²⁹Na in the d5/2–s1/2–d3/2 shell model with a Gaussian force

²⁹Na is modelled as three protons and ten neutrons outside an inert ¹⁶O core, in the finite basis of the orbits 0d5/2, 1s1/2 and 0d3/2 at ε = 0, 0.9 and 5.1 MeV. They interact only through the force v exp(−r₁₂²/(0.6 b)²), for oscillator orbitals of length b, with v = −72, −48, 0 and 0 MeV in triplet-even, singlet-even, triplet-odd and singlet-odd states. Bound the ground-state energy E, the lowest of 1,935 levels.

Bounds are rounded outwards (lower ones down, upper ones up). Gaps come from the printed numbers, and each set of other percentages is rounded to sum to 100%, counting any unlisted rest.

Diagonal elements of the interaction V, in MeV:
d5/2–d5/2, J = 0…5: −1.64, −1.37, −0.44, −0.88, −0.22, −1.63
d5/2–s1/2, J = 2, 3: −0.57, −1.43 (T = 0) and −0.57, 0 (T = 1)
d5/2–d3/2, J = 1…4: −3.01, −1.36, −0.75, −1.63 (T = 0) and 0, −0.22, 0, −0.87 (T = 1)
s1/2–s1/2, J = 0, 1: −1.35, −2.02
s1/2–d3/2, J = 1, 2: −1.43, −0.86 (T = 0) and 0, −0.38 (T = 1)
d3/2–d3/2, J = 0…3: −1.09, −1.09, −0.25, −1.37
Between J = 0 pairs in d5/2, s1/2, d3/2, V ≈ [−1.64, −0.53, −1.34; −0.53, −1.35, −0.43; −1.34, −0.43, −1.09].

Average over all determinants of protons (d5/2)³, neutrons (d5/2)⁶ (s1/2)² (d3/2)². Pair counts times means of the unrounded V, isospin 0 then 1, are 10.5·(−1.3435) + 25.5·(−0.3852) for d5/2–d5/2, 3·(−1.0731) + 15·(−0.2385) for d5/2–s1/2, 3·(−1.4906) + 15·(−0.3722) for d5/2–d3/2, 1·(−1.3465) for s1/2–s1/2, 4·(−0.2385) for s1/2–d3/2 and 1·(−0.3938) for d3/2–d3/2. With Σε = 12, this centroid gives E ≤ −31.47.

H is the sum over 78 pairs of V + (ε₁ + ε₂)/12, whose lowest eigenvalues, with their (J, T), are at least −4.223 (1, 0), −2.750 (0, 1), −2.204 (3, 0) and −1.950 (2, 0). So E ≥ 78·(−4.223) ≥ −329.40. By Sasaki's bound one pair state holds at most (13 − 1)/2 = 6 pairs, so filling the multiplets gives E ≥ 18·(−4.223) + 18·(−2.750) + 42·(−2.204) ≥ −218.09.

Minimizing ⟨H⟩ over two-body density matrices that obey necessary conditions gives a lower bound. Coupled to good angular momentum, the matrix has 63 entries, with ⟨T²⟩ ≥ 63/4. D, Q and G require ⟨O†O⟩ ≥ 0 for O = aa, a†a† and a†a, and T1 and T2 require ⟨O†O + OO†⟩ ≥ 0 for a†a†a† and a†a†a, in blocks labelled by the rank and isospin of O. Where a row's optimum clearly violates a block not yet imposed, one is named. The last row gives up isospin averaging, to fix exactly Z = 3 valence protons.
conditions | blocks, largest size | E ≥ | gap | violated eigenvalue | time
D | 10, 5 | −238.76 | 6278% | G(1, 0): −6.5 | 20 ms
DQ | 20, 5 | −172.73 | 4246% | G(1, 0): −4.2 | 40 ms
DG | 22, 8 | −46.96 | 377% | Q(3, 0): −0.28 | 60 ms
DQG | 32, 8 | −43.63 | 274% | T2(5/2, 1/2): −0.23 | 70 ms
+T1 | 45, 22 | −40.97 | 192% | T2(5/2, 1/2): −0.10 | 0.1 s
+T2 | 60, 66 | −38.81 | 126% | – | 0.6 s
+sharp Z | 64, 130 | −35.98 | 39% | – | 14 s
From above, Hartree–Fock (0.1 s) gives −33.54 and diagonalization (1,935 states, 0.2 s) gives −34.72. So −35.98 ≤ E ≤ −34.72 MeV, with the lower bound from the +sharp Z row, whose own certificate isn't printed. Gaps to that upper bound are shares of 3.25 MeV, the trial state's gain below the centroid.

In the trial state, the DQG certificate's squares make up its gap of 8.91 MeV (G 89%, Q 9%, D 2%). Of its 12 G blocks, these matter most. Listed, from unrounded values, are the lowest eigenvalue at the DQ optimum, the MeV lost if the block is dropped, its squares' value in the trial state, and the main transitions in its leading square.
block | eigenvalue | loss | value | transitions
(1, 0) | −4.20 | 13 | 0.75 | 71% d3/2→d5/2, 12% d3/2→d3/2, 8% s1/2→s1/2
(3, 0) | −4.15 | 4.6 | 1.06 | 72% d3/2→d5/2, 13% d3/2→d3/2, 7% s1/2→d5/2
(2, 0) | −4.16 | 3.2 | 0.74 | 47% d3/2→s1/2, 33% d3/2→d5/2, 10% s1/2→d5/2
(1, 1) | −1.13 | 1.2 | 3.49 | 49% d3/2→d5/2, 15% d5/2→d5/2, 15% d5/2→d3/2
(2, 1) | −1.09 | 0.55 | 1.78 | 25% s1/2→d5/2, 22% d3/2→s1/2, 15% d3/2→d5/2
(4, 0) | −3.04 | 0.016 | 0.10 | 61% d5/2→d5/2, 39% d3/2→d5/2

The orbits' occupations (uncertified), and the number of pairs in the fullest J = 0 isotriplet, with I the total spin:
optimum | d5/2 | s1/2 | d3/2 | pairs | ⟨I²⟩
DQ | 6.86 | 2.14 | 4.00 | 45.24 | −532.6
DQG | 7.50 | 2.50 | 3.00 | 1.71 | 0.02
+T1 | 7.89 | 2.35 | 2.76 | 2.01 | 0.0
+T2 | 8.34 | 2.39 | 2.27 | 2.17 | 1.2
Hartree–Fock | 8.67 | 2.28 | 2.05 | 1.69 | 12.2
diagonalization | 8.72 | 2.14 | 2.13 | 1.98 | 8.8

The lowest level of each of these spins, with the same H, has these two lower bounds and upper bound:
I | DQG | +T2, proton number fixed exactly | E ≤
1/2 | −43.60 | −35.94 | −34.29
3/2 | −43.43 | −35.73 | −34.56
5/2 | −43.15 | −35.35 | −34.72
7/2 | −42.75 | −34.79 | −33.34
9/2 | −42.22 | −34.01 | −33.51
11/2 | −41.55 | −33.00 | −31.69
13/2 | −40.73 | −31.64 | −31.50
These figures can't order I = 1/2, 3/2 or 7/2 against I = 5/2. Above the I = 5/2 level, I = 9/2 lies at 0.71 to 1.84, I = 11/2 lies at 1.72 to 3.66 and I = 13/2 lies at 3.08 to 3.85 MeV.